The size of the ground state of a sum of two powers, from energies alone

In the continuum in three dimensions, H = −∇² + V(r) (ħ = 1, mass ½), with V(r) = r³ + 15√r. Without its wavefunction, bound the ground state's kinetic energy ⟨T⟩, ⟨r²⟩, ⟨1/r⟩, the probability P of r < 0.8, and the polarizability α, defined by the second-order shift −½αF² under a potential Fz. Each gap is relative to the middle of its interval.

Bounds are rounded outwards (lower ones down, upper ones up), and the least transition energy Δ is rounded down. Gaps and other percentages come from the printed numbers.

Validated node counts give 16.652761 < E < 16.652762 for the ground state, and put the lowest p level above 21.764859. So every dipole transition costs at least Δ = 5.11209. The Thomas–Reiche–Kuhn sum Σ(Eₙ − E)|⟨n|z|0⟩|² = 1 then gives ⟨r²⟩ ≤ 3/Δ ≤ 0.58685 and ⟨T⟩ ≥ 3Δ/4 ≥ 3.8340 (Bertlmann–Martin).

For any f, the ground-state energy E(δ) of H + δf is concave in δ, with slope ⟨f⟩ at 0. So ⟨f⟩ lies between (E(δ) − E)/δ and (E − E(−δ))/δ, which need only lower bounds on E(±δ) and the upper bound on E. A numerical wavefunction was used to choose the size of δ, but any δ gives valid bounds.

For f = T, which changes the mass:
δ | E(δ) above | lower | E(−δ) above | upper | gap
0.1 | 17.0297 | 3.76 | 16.2499 | 4.03 | 6.9%
0.02 | 16.730089 | 3.866 | 16.574406 | 3.918 | 1.3%
0.004 | 16.668308 | 3.886 | 16.637174 | 3.897 | 0.28%

For f = r²:
δ | E(δ) above | lower | E(−δ) above | upper | gap
1 | 17.2103 | 0.557 | 16.0357 | 0.618 | 10%
0.2 | 16.76841 | 0.578 | 16.53476 | 0.591 | 2.2%
0.04 | 16.676075 | 0.5828 | 16.629354 | 0.5852 | 0.41%

For f = 1/r:
δ | E(δ) above | lower | E(−δ) above | upper | gap
0.2 | 17.02300 | 1.851 | 16.27489 | 1.890 | 2.1%
0.04 | 16.727412 | 1.8662 | 16.577806 | 1.8739 | 0.41%
0.008 | 16.667716 | 1.8692 | 16.637795 | 1.8709 | 0.091%

For P, f is 1 inside r = 0.8 and 0 outside:
δ | E(δ) above | lower | E(−δ) above | upper | gap
1 | 17.2944 | 0.641 | 15.9768 | 0.676 | 5.3%
0.2 | 16.783950 | 0.6559 | 16.520204 | 0.6628 | 1.0%
0.04 | 16.679110 | 0.6587 | 16.626359 | 0.6601 | 0.21%

From ⟨T⟩ ≤ 3.897, Heisenberg's inequality gives ⟨r²⟩ ≥ 2.25/⟨T⟩ ≥ 0.57736, and its Coulomb version gives ⟨1/r⟩ ≤ √⟨T⟩ ≤ 1.9741. The first is exact for a Gaussian and the second for an exponential. At the uncertified true values, ⟨T⟩ ≈ 3.8918, ⟨r²⟩ ≈ 0.58401 and ⟨1/r⟩ ≈ 1.8701, these two inequalities miss by 1.0% and 5.5%, while the sum rule misses ⟨r²⟩ by 0.49% and ⟨T⟩ by 1.5%.

Altogether 0.5828 ≤ ⟨r²⟩ ≤ 0.5852. Since α = 2Σ|⟨n|z|0⟩|²/(Eₙ − E), Cauchy–Schwarz with the sum rule gives α ≥ ⟨r²⟩²/4.5 ≥ 0.07547 (Kirkwood), and replacing each denominator by Δ gives α ≤ 2⟨r²⟩/(3Δ) ≤ 0.07632.

The same steps for other parameters, each with its own small δ:
- V = r³ + 0.2√r has Δ = 2.7689 and 2.076 ≤ ⟨T⟩ ≤ 2.092, so 1.075 ≤ ⟨r²⟩ ≤ 1.084, which miss the uncertified 1.0814 by 0.59% and 0.24%. Concavity gives ⟨r²⟩ ≥ 1.080, so 0.259 ≤ α ≤ 0.261.
- V = r³ + √r has Δ = 2.8812 and 2.160 ≤ ⟨T⟩ ≤ 2.172, so 1.035 ≤ ⟨r²⟩ ≤ 1.042, which miss the uncertified 1.0400 by 0.48% and 0.19%. Concavity gives ⟨r²⟩ ≥ 1.039, so 0.239 ≤ α ≤ 0.242.
- V = r³ + 4√r has Δ = 3.3223 and 2.491 ≤ ⟨T⟩ ≤ 2.496, so 0.9014 ≤ ⟨r²⟩ ≤ 0.903, which miss the uncertified 0.90290 by 0.17% and at most 0.02%. Concavity gives only ⟨r²⟩ ≥ 0.9012, and the earlier bounds give 0.180 ≤ α ≤ 0.182.